The spectral gap from a supersymmetric partner

(a) On the line let W = 2 tanh³x − tanh²x + 2 tanh x and H₋ = −d²/dx² + W² − W′. Bound the gap Δ above its ground state.
(b) As in (a), with W = 2 tanh³x − tanh²x + 4 tanh x.

Bounds are rounded outwards (lower ones down, upper ones up). Percentages come from the rounded numbers as printed.

(a) With Q = d/dx + W, H₋ = Q†Q annihilates the normalizable exp(−∫W). QQ† has the same spectrum without that zero, so Δ is the lowest level of H = QQ† = −d²/dx² + V, with V = W² + W′. Put t = tanh x ∈ (−1, 1), so that t′ = 1 − t² and V = 4t⁶ − 4t⁵ + 3t⁴ − 2t³ + 8t² − 2t + 2, which tends to 25 on the left and 9 on the right.

The Bakry–Émery bound Δ ≥ inf 2W′ says nothing, as 2W′ = −12t⁴ + 4t³ + 8t² − 4t + 4 gets down to 0.

For real w(x), integrating ‖ψ′ + wψ‖² by parts gives H = A†A + U, with A = d/dx + w and U = V + w′ − w². As A†A ≥ 0, Δ ≥ inf U, and a number lies under U if the difference can be written with no negative term.

With w = at, U = 4t⁶ − 4t⁵ + 3t⁴ − 2t³ + (−a² − a + 8)t² − 2t + a + 2, and inf U is largest near a = 1.85. For w = 2t,
  w′ = 2 − 2t² and w² = 4t²
  U = 4t⁶ − 4t⁵ + 3t⁴ − 2t³ + 2t² − 2t + 4
  U − 10/3 = 4t⁶ − 4t⁵ + 3t⁴ − 2t³ + 2t² − 2t + 2/3 = (3/2)(t − 2/3)² + t²(t − 1/2)²(4t² + 2) ≥ 0
so Δ ≥ 10/3 > 3.3333.

With w = bt + a, U = 4t⁶ − 4t⁵ + 3t⁴ − 2t³ + (−b² − b + 8)t² − (2ab + 2)t − a² + b + 2, and inf U is largest near a = −0.477 and b = 2.39. For w = 71t/30 − 7/15,
  w′ = 71/30 − 71t²/30 and w² = 5041t²/900 − 497t/225 + 49/225
  U = 4t⁶ − 4t⁵ + 3t⁴ − 2t³ + 29t²/900 + 47t/225 + 1867/450
  U − 41/10 = 4t⁴(t − 1/2)² + 2(t² − t/2 − 1/8)² + (29/900)(t − 37/58)² + 21/4640 ≥ 0
so Δ ≥ 41/10 = 4.1.

No orthogonality is needed for an upper bound on the partner. Take ψ = φ = e^(5x/8) (sech x)^(11/4), so that ψ′/φ = 5/8 − 11t/4. Averaging over the normalized φ², (n + 11/2)⟨tⁿ⁺¹⟩ = n⟨tⁿ⁻¹⟩ + (5/4)⟨tⁿ⟩, so ⟨t⟩ = 5/22, ⟨t²⟩ = 113/572, ⟨t³⟩ = 107/1144, ⟨t⁴⟩ = 191/2288, ⟨t⁵⟩ = 4379/86944 and ⟨t⁶⟩ = 7955/173888. Then
  kinetic = ⟨121t²/16 − 55t/16 + 25/64⟩ = 1243/832 − 25/32 + 25/64 = 459/416
  potential = ⟨4t⁶ − 4t⁵ + 3t⁴ − 2t³ + 8t² − 2t + 2⟩ = 7955/43472 − 4379/21736 + 573/2288 − 107/572 + 226/143 − 5/11 + 2 = 8615/2717
and Δ ≤ 459/416 + 8615/2717 < 4.2742.

So 4.1000 ≤ Δ ≤ 4.2742, a gap of 4.1% of Δ itself. Numerically (uncertified) Δ ≈ 4.26819. On the same scale the lower bounds 3.3333 and 4.1000 miss it by 22% and 3.9%, and the upper by 0.14%.

(b) Put t = tanh x ∈ (−1, 1), so that t′ = 1 − t² and V = 4t⁶ − 4t⁵ + 11t⁴ − 6t³ + 18t² − 2t + 4, which tends to 49 on the left and 25 on the right.

The Bakry–Émery bound Δ ≥ inf 2W′ says nothing, as 2W′ = −12t⁴ + 4t³ + 4t² − 4t + 8 gets down to 0.

With w = at, U = 4t⁶ − 4t⁵ + 11t⁴ − 6t³ + (−a² − a + 18)t² − 2t + a + 4, and inf U is largest near a = 3.35. For w = 7t/2,
  w′ = 7/2 − 7t²/2 and w² = 49t²/4
  U = 4t⁶ − 4t⁵ + 11t⁴ − 6t³ + 9t²/4 − 2t + 15/2
  U − 55/8 = (t − 1/2)²[(8/3)(t + 3/4)² + 4t⁴ + 22t²/3] + (9/4)(t − 1/3)² ≥ 0
so Δ ≥ 55/8 = 6.875.

With w = bt + a, U = 4t⁶ − 4t⁵ + 11t⁴ − 6t³ + (−b² − b + 18)t² − (2ab + 2)t − a² + b + 4, and inf U is largest near a = −0.332 and b = 3.89. For w = 61t/16 − 5/16,
  w′ = 61/16 − 61t²/16 and w² = 3721t²/256 − 305t/128 + 25/256
  U = 4t⁶ − 4t⁵ + 11t⁴ − 6t³ − 89t²/256 + 49t/128 + 1975/256
  U − 23/3 = 4t⁴(t − 1/2)² + 10(t² − 3t/10 − 1/16)² + (3/1280)(t + 5/3)² + 1/384 ≥ 0
so Δ ≥ 23/3 > 7.666.

Take ψ = φ = e^(x/2) (sech x)^(9/2), so that ψ′/φ = 1/2 − 9t/2. Averaging over the normalized φ², (n + 9)⟨tⁿ⁺¹⟩ = n⟨tⁿ⁻¹⟩ + ⟨tⁿ⟩, so ⟨t⟩ = 1/9, ⟨t²⟩ = 1/9, ⟨t³⟩ = 1/33, ⟨t⁴⟩ = 1/33, ⟨t⁵⟩ = 5/429 and ⟨t⁶⟩ = 5/429. Then
  kinetic = ⟨81t²/4 − 9t/2 + 1/4⟩ = 9/4 − 1/2 + 1/4 = 2
  potential = ⟨4t⁶ − 4t⁵ + 11t⁴ − 6t³ + 18t² − 2t + 4⟩ = 20/429 − 20/429 + 1/3 − 2/11 + 2 − 2/9 + 4 = 587/99
and Δ ≤ 2 + 587/99 = 785/99 < 7.930.

So 7.666 ≤ Δ ≤ 7.930, a gap of 3.3% of Δ itself. Numerically (uncertified) Δ ≈ 7.9168. On the same scale the lower bounds 6.875 and 7.666 miss it by 13% and 3.2%, and the upper by 0.17%.